The second [3,1]D° level of four electrons on a many-valley donor of charge 18, by projecting the repulsion

In an isotropic effective-mass model, four electrons with spin and valley labels are bound to a fixed charge Z = 18. In the continuum and in effective hartree, H = Σᵢ(pᵢ²/2 − 18/rᵢ) + Σᵢ<ⱼ 1/rᵢⱼ. The sector [3,1]D° has an orbital function of Young symmetry [3,1] (three electrons can share an orbital, but not four), L = 2 and odd parity, with multiplets at E₁ ≤ E₂ ≤ …. Enclose E₂.

Bounds and ranges are rounded outwards (lower ends down, upper ends up), with the blocks' levels rounded down. The shares kept and each step's gap come from the printed numbers.

Without repulsion the orbitals lie at −162/n², and [3,1]D° begins with 1s²2p3d (two levels) at −382.5; 1s²2p4d (two levels) at −374.625. So E₂ ≥ −382.5. As Z → ∞ the second level becomes 1s²2p3d. The hydrogenic Slater integrals of 1s²2p3d, in units of Z, are F⁰ = 5/8 for 1s²; F⁰ = 59/243, G¹ = 112/2187 for 1s2p; F⁰ = 1819/16384, G² = 81/65536 for 1s3d; F⁰ = 207677/1953125, F² = 14502/390625, G¹ = 0.03737, G³ = 0.02180 for 2p3d.

For a projector P on pair functions, Cauchy–Schwarz gives 1/r₁₂ ≥ P(P r₁₂ P)⁻¹P (Bazley). With a single function this replaces ⟨1/r₁₂⟩ by 1/⟨r₁₂⟩. At Z = 18 the six pairs of 1s²2p3d [3,1]D° are:
pair | number | ⟨1/r₁₂⟩ | ⟨r₁₂⟩ | share kept
1s² [2]S | 1 | F⁰ = 11.25 | 0.1215 | 73%
1s2p [1,1]P° | 0.0150 | F⁰ − G¹/3 = 4.063 | 0.2990 | 82%
1s2p [2]P° | 1.9850 | F⁰ + G¹/3 = 4.678 | 0.2838 | 75%
1s3d [1,1]D | 1.2279 | F⁰ − G²/5 = 1.994 | 0.5896 | 85%
1s3d [2]D | 0.7721 | F⁰ + G²/5 = 2.003 | 0.5894 | 85%
2p3d [1,1]D° | 0.7571 | F⁰ − F²/5 + G¹/5 − 3G³/35 = 1.881 | 0.6285 | 85%
2p3d [2]D° | 0.2429 | F⁰ − F²/5 − G¹/5 + 3G³/35 = 1.679 | 0.6751 | 88%
Summed over pairs, that keeps 20.2 of a repulsion of 26.4.

Let P cover all pairs from 1s, 2p, 3d, so that an electron outside this set feels no repulsion. Lower all omitted orbitals of each l to the first of them, written for instance ≥4d (Fox). This comparison Hamiltonian splits into blocks. The inner block, with all four in the set, has 17 states, starting at −362.539 and −362.217. The others have infinitely degenerate levels. Here are the lowest few, one for each symmetry of the core, which is named by its largest component:
1s²2p [2,1]P° + ≥4d: −349.447 − 162/16 ≥ −359.572
1s²2p [3]P° + ≥4d: −349.176 − 162/16 ≥ −359.301
1s²3d [2,1]D + ≥3p: −330.347 − 162/9 ≥ −348.347
1s²3d [3]D + ≥3p: −330.341 − 162/9 ≥ −348.341
No such block undercuts −362.217, so E₂ ≥ −362.217.

Next we add hydrogenic shells or compact orbitals r^(l+j) exp(−36r), j = 0, 1, …, whose one-electron levels are also replaced by lower bounds. Compact (1,1) means one s and one p in all. At each step E₂ lies above the lesser of the two block columns, and below full CI in the same orbitals, all verified in interval arithmetic. Gaps are relative to 25.356, the best CI energy's rise above −382.5, and times leave out the integrals and the other moves.
step | added | states | inner block's second level | lowest other block | CI | gap | seconds | other moves tried, and their gaps
1 | 1s, 2p, 3d | 17 | −362.217 | [2,1]P° + ≥4d at −359.572 | −356.080 | 24% | 0.1 | –
2 | compact (1,1) | 88 | −359.806 | [2,1]P° + ≥4d at −357.241 | −356.196 | 14% | 0.06 | 3p, 4d: 20%
3 | compact (2,2,1) | 666 | −358.885 | [2,1]P° + ≥4d at −356.438 | −356.379 | 9.9% | 0.2 | 3p, 4d: 9.9%
4 | 3p, 4d | 2184 | −358.511 | [2,1]P° + ≥5d at −352.606 | −357.002 | 6.0% | 0.5 | compact (3,3,2,1): 7.4%; 4f: 9.8%
5 | compact (3,3,2,1) | 9212 | −358.098 | [2,1]P° + ≥5d at −352.287 | −357.087 | 4.0% | 1.6 | 4p, 5d: 5.2%; 4f: 5.9%
6 | compact (5,4,3,2) | 29002 | −357.890 | [2,1]P° + ≥5d at −352.138 | −357.143 | 2.9% | 4.5 | 4p, 5d: 3.4%; 4f: 3.9%
7 | 4f | 39117 | −357.872 | [2,1]P° + ≥5d at −352.137 | −357.144 | 2.9% | 6.4 | –
Thus −357.872 ≤ E₂ ≤ −357.144, from step 7.

These diagnostics are uncertified, and use unrounded values. The last CI state's repulsion of 24.2 comes mainly from the pair symmetries below. The fourth column is the share that the projection misses in each step's own CI state. The last is how far the second inner level, whichever state that then is, falls if this symmetry's repulsion is dropped.
symmetry | pairs | repulsion | missed at steps 1–7 | fall
[2]S | 1.00 | 10.9 | 27%, 6.6%, 3.3%, 3.3%, 2.4%, 1.9%, 1.9% | 10.9
[2]P° | 1.98 | 8.17 | 24%, 14%, 6.6%, 4.6%, 2.1%, 1.4%, 1.4% | 3.06
[1,1]D | 1.22 | 2.11 | 15%, 15%, 13%, 5.8%, 4.4%, 3.1%, 3.0% | 0.524
[2]D | 0.78 | 1.34 | 15%, 15%, 14%, 5.7%, 4.3%, 3.0%, 2.9% | 0.951
[1,1]D° | 0.76 | 1.23 | 15%, 15%, 15%, 7.7%, 7.0%, 6.0%, 5.0% | 0.437
[2]D° | 0.24 | 0.345 | 12%, 12%, 11%, 4.8%, 4.4%, 3.8%, 3.1% | 0.122
In all 0.49 is missed, 42% of it in [2]S pairs, against a last gap of 0.728. Traces aside, the CI state (in brackets, the inner block's) has 2.000 (2.000) s, 1.000 (1.000) p and 1.000 (1.000) d electrons, and in unscreened orbitals it includes 92.7% (94.6%) 1s²2p3d, 5.3% (2.5%) 1s²2p4d and 1.6% (1.3%) 1s²3p3d.

A core with L = 0 and even parity can't couple with a free electron to D°. The [3,1]D° continuum starts at the lowest [2,1]P° level of three electrons, which a separate calculation puts in [−345.35, −345.34]. So E₂ is bound by 11.79 to 12.54. Step 7's other eigenvalues put E₁ in [−358.541, −357.927]. With the inner block's next level in place of its second, the lower bound on E₃ first clears −357.144 at step 3, with −356.438, and reaches −352.985 at step 7, which proves E₃ − E₂ ≥ 4.159.

Beyond first order, Δ = E₂ + (85/72)Z² − 1.46795Z lies in [−1.796, −1.067]. Projection and CI at other charges give:
Z = 6 (1s, 2p–3p, 3d–6d + 14 compact): E₂ in [−35.000, −34.871], Δ in [−1.308, −1.178]
Z = 10 (1s, 2p–3p, 3d–5d + 14 compact): E₂ in [−104.839, −104.520], Δ in [−1.463, −1.143]